Ground-state energy of soft matter in the plane with the harmonic contact repulsion max(0, 1 − r/1.6)²

Identical classical particles lie in the plane at mean density 1, with the pair energy v(r) = max(0, 1 − r/1.6)². They may coincide. Bound e₀, the infimum of the energy per particle e over all periodic configurations, with any cell and any number of particles in it.

Bounds are rounded outwards (lower ones down, upper ones up). Unless stated otherwise, gaps come from the printed bounds.

Poisson summation gives, for any smooth and rapidly falling radial h,
e = [ĥ(0) − h(0)]/2 + ½ Σ n (v − h)(r) + ½ Σ m ĥ(k),
where n is the mean number of partners at distance r, m ≥ 0 is the Bragg intensity at |k| > 0 (1 for each reciprocal vector of a lattice), and transforms use exp(−2πik·x). The first term is Cohn and Kumar's bound if h ≤ v and ĥ ≥ 0. Numerically v̂(0) = 1.340, and v̂ stays above −10⁻⁵ up to k = 4.

The best trial crystal from a wider scan, and four of its rivals, with each pair on a site costing v(0) = 1. Both v and e use the unrounded r, and e covers all shells, with the tail bounded.
crystal | per site | first three r (n) on other sites | v(r) | e, at most
rectangular (b/a = 1.4) | 1 | 0.845 (2), 1.183 (2), 1.454 (4) | 0.223, 0.0679, 0.00832 | 0.30707
square | 1 | 1 (4), 1.414 (4), 2 (4) | 0.141, 0.0135, 0 | 0.3083
honeycomb | 1 | 0.877 (3), 1.52 (6), 1.755 (3) | 0.204, 0.00252, 0 | 0.3136
triangular | 2 | 1.52 (12), 2.632 (12), 3.039 (12) | 0.00252, 0, 0 | 0.516
square | 2 | 1.414 (8), 2 (8), 2.828 (8) | 0.0135, 0, 0 | 0.554

A certificate of degree 3. With x = 0.5πr² and y = πk²/0.5, the transform takes x, x², x³ times e⁻ˣ to 1 − y, 2 − 4y + y², 6 − 18y + 9y² − y³ times 0.5^(−1) e⁻ʸ. So
h = (0.63 + 0.0747x − 0.00658x² − 0.0158x³) e⁻ˣ has
ĥ = 0.5^(−1) (0.59674 + 0.23602y − 0.14878y² + 0.0158y³) e⁻ʸ.
Interval arithmetic proves h ≤ v and ĥ ≥ 0. It's nearly tight at r = 0.82 (v = 0.2377, h = 0.2375), r = 1.44 (v = 0.01000, h = 0.009913) and k = 0.94 (ĥ = 0.00019). With ĥ(0) = 1.1935 it gives e₀ ≥ 0.281.

Higher degrees, verified in the same way, with the best of five widths. Gaps are relative to the upper bound. The shells (uncertified) are the first with a weight over 0.001 in the relaxed optimum, the cheapest n, m ≥ 0 that obey Poisson's formula to that degree. No configuration need have them.
degree | x/πr² | r (n) | k (m) | lower bound | gap | seconds (for that width)
3 | 0.5 | 0.823 (2.02), 1.438 (8.71) | 0.937 (4.37) | 0.2826 | 8.0% | 0.09
7 | 0.8 | 0.892 (2.77), 1.466 (7.18), 2.31 (12.4) | 0.868 (2.37), 1.409 (7) | 0.2963 | 3.5% | 0.1
15 | 1 | 0.883 (2.65), 1.175 (0.093), 1.458 (7.07) | 0.867 (2.39), 1.413 (6.93) | 0.2968 | 3.3% | 0.2
27 | 1 | 0.883 (2.65), 1.18 (0.089), 1.458 (7.06) | 0.867 (2.39), 1.413 (6.94) | 0.2968 | 3.3% | 0.3
41 | 1.5 | 0.883 (2.65), 1.181 (0.090), 1.458 (7.06) | 0.867 (2.39), 1.413 (6.94) | 0.2968 | 3.3% | 0.6
So 0.2968 ≤ e₀ ≤ 0.30707.

The gap, from unrounded values, shell by shell in the best trial state:
shell | n or m | share of gap
r = 0.845 | 2 | 0.7%
r = 1.183 | 2 | under 0.1%
r = 1.454 | 4 | under 0.1%
k = 0.845 | 2 | 3.4%
k = 1.183 | 2 | 49.2%
k = 1.454 | 4 | 2.6%
Farther shells supply 44.1%.

The last h also proves e₀ ≥ 0.62269ρ − 0.32589 at every density ρ.

The relaxed optimum ignores that particles are indivisible. Its shells, unrounded, give the count X in a random disc of area 1.7 the variance 0.119, but an integer with that mean has at least 0.21. Averaging (X − 1)(X − 2) ≥ 0 gives Yamada's condition Σ n γ(r) ≥ 1.4, where γ is the overlap of two such windows, which ends at r = 1.471. So h + λγ ≤ v adds 0.7λ to the bound. With λ ≈ 0.057 and a new h of degree 41, 0.29806 ≤ e₀ ≤ 0.30707, which closes 12% of the gap. The first shells move to r (n) = 0.914 (2.98), 1.272 (0.65), 1.51 (6.5), 2.236 (6.08).